Critical couplings of the tail 1/r³ outside a hard core, from Birman–Schwinger traces

In the continuum in three dimensions, H = −∇² − g v(r) (ħ = 1, mass ½), with v(r) = 1/r³ outside a hard core at r = 1, where the wavefunction vanishes. Bound states with ℓ = 3 appear at couplings g₁ < g₂ < …. Bound the first two from the sums Tₙ = Σⱼ gⱼ⁻ⁿ, then repeat for ℓ = 4 and for ℓ = 5.

Bounds are rounded outwards (lower ones down, upper ones up). Percentages come from the printed numbers.

At zero energy the decaying radial function is f/r⁴, with f″ − 6f′/r = −g v f and f(∞) = 1. It fits the core when the Jost function D(g) = f(1) vanishes. In f = Σ(−g)ⁿfₙ, with f₀ = 1, the step from v fₙ to fₙ₊₁ turns r^(−p) into r^(2−p)/((p − 2)(p + 5)). With D = Σ(−g)ⁿdₙ:

v f₀ = 1/r³
f₁ = 1/(8r)
d₁ = 1/8 = 0.125
v f₁ = 1/(8r⁴)
f₂ = 1/(144r²)
d₂ = 1/144 ≈ 0.006944444
v f₂ = 1/(144r⁵)
f₃ = 1/(4320r³)
d₃ = 1/4320 ≈ 0.0002314815
v f₃ = 1/(4320r⁶)
f₄ = 1/(190080r⁴)
d₄ = 1/190080 ≈ 5.260943×10⁻⁶
d₅ = 1/11404800, d₆ = 1/889574400

Decimals are shown rounded, and later steps use unrounded values. D is the determinant Π(1 − g/gⱼ) of a positive kernel, so T₁ = d₁, T₂ = d₁T₁ − 2d₂, and so on by Newton's identities:

T₂ = 1/64 − 1/72 = 1/576 ≈ 0.001736111
T₃ = 1/4608 − 1/1152 + 1/1440 = 1/23040 ≈ 0.00004340278
T₄ = 1/184320 − 1/82944 + 1/34560 − 1/47520 = 23/18247680 ≈ 1.260434×10⁻⁶
T₅ ≈ 3.881772×10⁻⁸, T₆ ≈ 1.228057×10⁻⁹

Positivity means Tₙ^(−1/n) < g₁ < Tₙ₋₁/Tₙ. By Bonferroni's inequalities, the first zero of D cut off at order n is a lower bound for odd n and an upper one for even n. A validated node count gives 30.726 < g₁ < 30.727, and brackets give each printed bound's relative error, from the middle of that interval.

n | Tₙ^(−1/n) | Tₙ₋₁/Tₙ | zero at order n
1 | 8.0 (74%) | none | 8.0 (74%)
2 | 24.0 (22%) | 72.0 (134%) | none
3 | 28.4 (7.6%) | 40.0 (30%) | 13.6 (56%)
4 | 29.84 (2.9%) | 34.5 (12%) | none
5 | 30.35 (1.2%) | 32.5 (5.8%) | 19.5 (37%)
6 | 30.55 (0.57%) | 31.61 (2.9%) | none

Four traces also define a 2×2 Ritz problem, (T₁ − gT₂)(T₃ − gT₄) = (T₂ − gT₃)², or g² − 270g + 7920 = 0. Its roots G₁ ≈ 33.4865 and G₂ ≈ 236.51 give g₁ ≤ 33.5, 1.4 times closer than T₃/T₄, and g₂ ≤ 237. Taking G₂⁻⁴ ≈ 3.20×10⁻¹⁰ out of T₄ raises that trace's bound from 29.8448 to g₁ ≥ 29.8467, which removes 0.22% of its error. Taking G₁⁻³ ≈ 0.000026631 out of T₃ gives g₂ ≥ 39.0, which is 29% below the node count's g₂ ≈ 54.918.

For ℓ = 4, the divisor is (p − 2)(p + 7):
v f₀ = 1/r³
f₁ = 1/(10r)
d₁ = 1/10 = 0.1
v f₁ = 1/(10r⁴)
f₂ = 1/(220r²)
d₂ = 1/220 ≈ 0.004545455
v f₂ = 1/(220r⁵)
f₃ = 1/(7920r³)
d₃ = 1/7920 ≈ 0.0001262626
v f₃ = 1/(7920r⁶)
f₄ = 1/(411840r⁴)
d₄ = 1/411840 ≈ 2.428127×10⁻⁶
T₂ = 1/100 − 1/110 = 1/1100 ≈ 0.0009090909
T₃ = 1/11000 − 1/2200 + 1/2640 = 1/66000 ≈ 0.00001515152
T₄ = 1/660000 − 1/242000 + 1/79200 − 1/102960 = 7/23595000 ≈ 2.966730×10⁻⁷
Then g² − 396g + 17160 = 0, so 42.8 ≤ g₁ ≤ 49.6 and, from T₄, 52.6 ≤ g₂ ≤ 347.

For ℓ = 5, the divisor is (p − 2)(p + 9):
v f₀ = 1/r³
f₁ = 1/(12r)
d₁ = 1/12 ≈ 0.08333333
v f₁ = 1/(12r⁴)
f₂ = 1/(312r²)
d₂ = 1/312 ≈ 0.003205128
v f₂ = 1/(312r⁵)
f₃ = 1/(13104r³)
d₃ = 1/13104 ≈ 0.00007631258
v f₃ = 1/(13104r⁶)
f₄ = 1/(786240r⁴)
d₄ = 1/786240 ≈ 1.271876×10⁻⁶
T₂ = 1/144 − 1/156 = 1/1872 ≈ 0.0005341880
T₃ = 1/22464 − 1/3744 + 1/4368 = 1/157248 ≈ 6.359381×10⁻⁶
T₄ = 1/1886976 − 1/584064 + 1/157248 − 1/196560 = 11/122653440 ≈ 8.968358×10⁻⁸
Then g² − 546g + 32760 = 0, so 57.7 ≤ g₁ ≤ 68.7 and, from T₄, 68.8 ≤ g₂ ≤ 478.

In these two cases node counts give g₁ ≈ 44.584 and 60.761, and g₂ ≈ 74.315 and 96.197, so g₂/g₁ goes from 1.79 to 1.67 and 1.58. Bargmann's 1/T₁ now falls short of g₁ by 78% and 80%, and T₂^(−1/2) by 26% and 29%. These intervals don't order the second ℓ = 3 level and the first ℓ = 5 level, which the node count puts at g ≈ 54.918 and 60.761.